SU(4) fermions at fillings 1/3, 3/5 and 4/3 of the n = 1 Landau level, with dipolar repulsion

Fermions with four degenerate flavours on the infinite plane are confined to the n = 1 Landau level, with ν particles per flux quantum. Lengths are in magnetic lengths. Parallel dipoles stand side by side in a frozen Gaussian transverse state with oscillator length 0.6. The net contact term is tuned to zero, and the rest falls as 1/r³. The pair potential is v(r) = (4/√π) ∫₀^∞ s² exp(−s²r²) ds/(1 + 0.72s²)^(3/2). The level's form factor is F = 1 − (1/2)x, with x = k². We bound ε, the least interaction energy per particle less the uniform mean field, over all flavour states, in this projected model.

Bounds are rounded outwards: lower ones and their terms down, and upper ones (the trial states' energies) up. Gaps and percentages come from the printed numbers.

The guiding centres Rⱼ have a structure factor s = ⟨|Σⱼ exp(ik·Rⱼ)|²⟩/N ≥ 0, averaged over angles and without the mean density's peak. Write x = k² and [f] = ∫s f exp(−x/2) dx. A particle has on average aₘ = 2ν − 2(−1)ᵐ + [Lₘ] ≥ 0 partners of relative angular momentum m, with Laguerre's Lₘ(x). Swapping a pair's flavours gives −(−1)ᵐ, so the SU(4) generators' structure factor, also nonnegative, has moments [Lₘ]′ = 15/2 − (5/4)aₘ for even m and −15/2 + (3/4)aₘ for odd m. With U = (1 − (1/2)x)² v̂/(4π), ε = ε₀ + [U]/2, where ε₀ = −½∫U exp(−x/2) dx = −0.22022, rounded down. Since s ≥ 0, any W ≤ U has [W] ≤ [U], and any Y ≥ 0 has [Y] ≥ 0. A certificate is a W whose moment the constraints bound from below. Interval arithmetic proves each inequality for all x > 0.

ν = 1/3.
W = 0.074575L₀ + 0.0724L₂ + 0.0117L₃ = 0.158675 − 0.1799x + 0.1075x²/2 − 0.0117x³/6 ≤ U
Y = 0.0001L₀ ≥ 0

x | 0.5 | 1 | 2.3 | 4 | 8.9 | 15
U | 0.2279 | 0.0841 | 0.0056 | 0.1921 | 1.441 | 3.577
W | 0.0819 | 0.0306 | 0.0055 | 0.1743 | 1.440 | 2.973
Y | 0.0001 | 0.0001 | 0.0001 | 0.0001 | 0.0001 | 0.0001

So [W] − [Y]′ = 0.2698 − 0.31735ν + 0.0747a₀ + 0.0724a₂ + 0.0117a₃, and ε ≥ −0.22022 + 0.08200 = −0.13822.

ν = 3/5.
W = 0.07L₀ + 0.068L₂ + 0.009L₃ = 0.147 − 0.163x + 0.095x²/2 − 0.009x³/6 ≤ U

x | 0.5 | 1 | 2.2 | 4 | 7 | 11.5 | 15
U | 0.2279 | 0.0841 | 0.0025 | 0.1921 | 0.8791 | 2.305 | 3.577
W | 0.0772 | 0.0300 | 0.0023 | 0.1590 | 0.8190 | 2.273 | 3.327

So [W] = 0.258 − 0.294ν + 0.07a₀ + 0.068a₂ + 0.009a₃, and ε ≥ −0.22022 + 0.04080 = −0.17942.

ν = 4/3. No short certificate was found that gains much.

Upper bounds come from Hartree–Fock states with full flavours and one partly filled. Uniform occupation f of a flavour gives its particles fε₀. Two crystals that converged poorly are left out.

State | ν = 1/3 | ν = 3/5 | ν = 4/3
uniform occupation | −0.0734 | −0.1321 | −0.1835
stripes | −0.1105 (period 4.9) | −0.1552 (period 4.9) | −0.1927 (period 4.9)
triangular Wigner crystal | −0.1131 | −0.1535 (of holes) | −0.1934
triangular crystal of 2-particle bubbles | −0.1115 | −0.1568 (of holes) | −0.1930
triangular crystal of 3-particle bubbles | – | −0.1495 (of holes) | –

Optimized lower bounds follow, first from the pair constraints up to a given m, and last with one group of them left out.

Constraints | ν = 1/3 | ν = 3/5 | ν = 4/3 | Time
s ≥ 0 alone | −0.2203 | −0.2203 | −0.2203 | –
m ≤ 1 | −0.2203 | −0.2203 | −0.2203 | 0.03 s
m ≤ 3 | −0.1378 | −0.1788 | −0.2203 | 0.06 s
m ≤ 5 | −0.1375 | −0.1788 | −0.2203 | 0.09 s
m ≤ 7 | −0.1373 | −0.1787 | −0.2203 | 0.09 s
m ≤ 11 | −0.1370 | −0.1787 | −0.2203 | 0.1 s
m ≤ 15 | −0.1370 | −0.1787 | −0.2203 | 0.2 s
m ≤ 19 | −0.1370 | −0.1787 | −0.2203 | 0.2 s
m ≤ 18 without aₘ ≥ 0 | −0.2203 | −0.2203 | −0.2203 | –
m ≤ 19 without the flavour channel | −0.1370 | −0.1787 | −0.2203 | –

With gaps relative to the best trial energy:
At ν = 1/3, −0.1370 ≤ ε ≤ −0.1131 (21%); at maximal polarization, the pair constraints of the one partly filled flavour give ε ≥ −0.1365.
At ν = 3/5, −0.1787 ≤ ε ≤ −0.1568 (14%); at maximal polarization, the pair constraints of the one partly filled flavour give ε ≥ −0.1718.
At ν = 4/3, −0.2203 ≤ ε ≤ −0.1934 (14%); at maximal polarization, the pair constraints of the one partly filled flavour give ε ≥ −0.1993.

The first amplitudes at the relaxations' optima are uncertified, and 0 means under 0.0005. They're left out for ν = 4/3.

m | 0 | 1 | 2 | 3 | 4 | 5 | 6 | 7
pseudopotential Vₘ | 0.210 | 0.0898 | 0.137 | 0.0554 | 0.0296 | 0.0186 | 0.0130 | 0.00965
ν = 1/3: aₘ with pair constraints | 0 | 0.08 | 0 | 0 | 0 | 5.31 | 0.77 | 0
in the best trial state | 0 | 0.28 | 0 | 1.40 | 0 | 2.08 | 0 | 1.52
ν = 3/5: aₘ with pair constraints | 0 | 1.94 | 0 | 0 | 2.07 | 4.14 | 0 | 0
in the best trial state | 0 | 2.09 | 0 | 1.91 | 0 | 2.45 | 0 | 2.71